Moment hierarchy for a Kitaev–Γ-type model on the martini lattice, K = (−1, −1, −1, −1), Γ = 1

Spins 1/2 with Pauli matrices σ = (X, Y, Z) sit on the infinite martini lattice (a honeycomb lattice with every other site replaced by a triangle). Its 2D cell has eight sites (A1, A2, B1 to B4, C1, C2), and C2(0,−1) is C2 shifted by (0,−1) cells. Each cell's twelve bonds form four symmetry classes:
class 1, K₁ = −1: x-bonds A1–B1, A2–B3; y-bonds A1–B2, A2–B4 (making three-site paths)
class 2, K₂ = −1: z-bonds B1–B2, B3–B4 (making dimers)
class 3, K₃ = −1: z-bonds A1–C2(0,−1), A2–C1 (making dimers)
class 4, K₄ = −1: x-bonds B2–C1, B4–C2; y-bonds B1–C1(−1,0), B3–C2(1,0) (making three-site paths)
H = Σ K σᵞᵢσᵞⱼ + Γ Σ (σᵅᵢσᵝⱼ + σᵝᵢσᵅⱼ) counts each bond once, with Γ = 1. Here γ is the bond's own axis, and α and β are the other two. Bound the ground-state energy per site, e.

Bounds and proved ranges are rounded outwards (lower ends down, upper ends up). Gaps and percentages come from the printed numbers.

Let k₁, k₂, k₃, k₄ be the means of ⟨σᵞσᵞ⟩ over each class and g₁, g₂, g₃, g₄ those of ⟨σᵅσᵝ + σᵝσᵅ⟩ over each class. Then e = −0.5 k₁ − 0.25 k₂ − 0.25 k₃ − 0.5 k₄ + 0.5 g₁ + 0.25 g₂ + 0.25 g₃ + 0.5 g₄. A symmetry that permutes the bonds' axes permutes X, Y and Z with them, by a rotation that includes time reversal if the permutation is odd. One bond is diagonal in Bell states, with levels 1, 1, −3, 1. Term by term, e ≥ −(3/2) × 3 = −4.5000.

Any state bounds e from above. These repeat a unit along the given cell vectors, perhaps with commuting or disjoint gates on top, so that interval arithmetic can evaluate them on the infinite lattice.
optimized unit | repeated by | e ≤
16 unentangled spins | (1,1) (1,−1) | −1.3164
16 spins with 24 commuting gates exp(−iθSᶻSᶻ), one a bond, in local axes | (1,1) (1,−1) | −1.8717
one 16-site cluster | (2,0) (0,1) | −1.8692
one 16-site cluster joined by two 4-site and one 3-site gate | (2,0) (0,1) | −1.9616

The matrix ⟨P†Q⟩ over any list of operators is positive semidefinite in every state. A ground state averaged over symmetries keeps its energy, so entries can be equated under translations and 4 point operations, and many vanish or coincide by spin symmetries and time reversal. Optimizing over the remaining entries, or moments, is a semidefinite program, whose dual certificate is verified in interval arithmetic. Lists are centred on A1, B1 and C1, with 1 included, and reach is the sum of an operator's sites' distances from the centre, in bonds. For example, with A1, B1, B2, C2(0,−1) as sites 0 to 3, the matrix's real part includes
P \ Q | X₀ | X₁ | Y₃ | iZ₀Y₂ | iZ₀Z₁
X₀ | 1 | k₁ | (1/2)g₃ | k₁ | ⟨Y₀Z₁⟩
X₁ | k₁ | 1 | ⟨X₁Y₃⟩ | 0 | ⟨Z₀Y₁⟩
Y₃ | (1/2)g₃ | ⟨X₁Y₃⟩ | 1 | 0 | 0
iZ₀Y₂ | k₁ | 0 | 0 | 1 | ⟨Z₁Y₂⟩
iZ₀Z₁ | ⟨Y₀Z₁⟩ | ⟨Z₀Y₁⟩ | 0 | ⟨Z₁Y₂⟩ | 1

rung | operators added (how many at each centre) | moments | e ≥ | relative gap to −1.9616 | seconds
1 | X, Y, Z to reach 1 (12+12+12); H's own bond strings to reach 1 (9+9+9) | 71 | −2.3794 | 21% | <0.1
2 | X, Y, Z to reach 3 (48+48+48); H's own bond strings to reach 4 (24+24+36) | 803 | −2.2876 | 17% | 0.4
3 | other Pauli strings on bonds to reach 2 (24+24+18) | 1289 | −2.2105 | 13% | 1
4 | X, Y, Z to reach 6 (171+171+165); other Pauli strings on bonds to reach 4 (48+48+72) | 4474 | −2.1841 | 11% | 42

Starting from rung 3's −2.2105, each group of operators is either dropped or extended by one shell, and the extensions' gains were used to choose rung 4:
operators | e ≥ if dropped | next reach (how many) | moments | e ≥ if extended
X, Y, Z | −2.3049 | 4 (84+84+84) | 1645 | −2.1981
H's own bond strings | −2.2176 | 5 (48+48+54) | 2240 | −2.2102
other Pauli strings on bonds | −2.2876 | 3 (48+48+54) | 2648 | −2.2020
Dropping X, Y, Z costs most, 0.0944 or 38% of that rung's gap. Of the extensions that were run, that of X, Y, Z gains most, 0.0124 or 5.0% of that rung's gap.

Rung 4 raises the −4.5000 found by hand to −2.1841, with a separate certificate that isn't printed. So −2.1841 ≤ e ≤ −1.9616, which is 0.6452 to 0.8677 below the unentangled state's −1.3164. Diagonalizing 16 sites with periods (1,1) (1,−1) gives an uncertified −2.0077. Minimizing and maximizing a mean under rung 3 and e ≤ −1.9616 bounds it too.
symmetry-averaged mean | rung 4, uncertified | best trial state | proved range
k₁ | 0.491 | 0.480 | −0.006 to 0.704
k₂ | 0.499 | 0.489 | −0.308 to 0.938
k₃ | 0.498 | 0.402 | not run
k₄ | 0.492 | 0.405 | not run
g₁ | −0.826 | −0.790 | not run
g₂ | −0.836 | −0.762 | not run
g₃ | −1.097 | −0.946 | not run
g₄ | −1.093 | −0.949 | −1.361 to −0.382

At other values of Γ, rung 3 and a state with commuting gates, its repeating unit and angles chosen afresh for each row, give these bounds, beside some of the rung's uncertified means:
Γ | e ≥ | e ≤ | relative gap | g₁ | g₂ | g₃ | g₄
0.25 | −1.1375 | −0.9643 | 18% | −0.76 | −0.75 | −1.05 | −1.07
0.5 | −1.4876 | −1.2540 | 19% | −0.81 | −0.81 | −1.09 | −1.10
0.75 | −1.8470 | −1.5572 | 19% | −0.83 | −0.83 | −1.10 | −1.11
1.25 | −2.5766 | −2.1801 | 18% | −0.84 | −0.84 | −1.11 | −1.11
1.5 | −2.9442 | −2.4826 | 19% | −0.85 | −0.85 | −1.12 | −1.12
2 | −3.6827 | −3.1155 | 18% | −0.85 | −0.85 | −1.12 | −1.12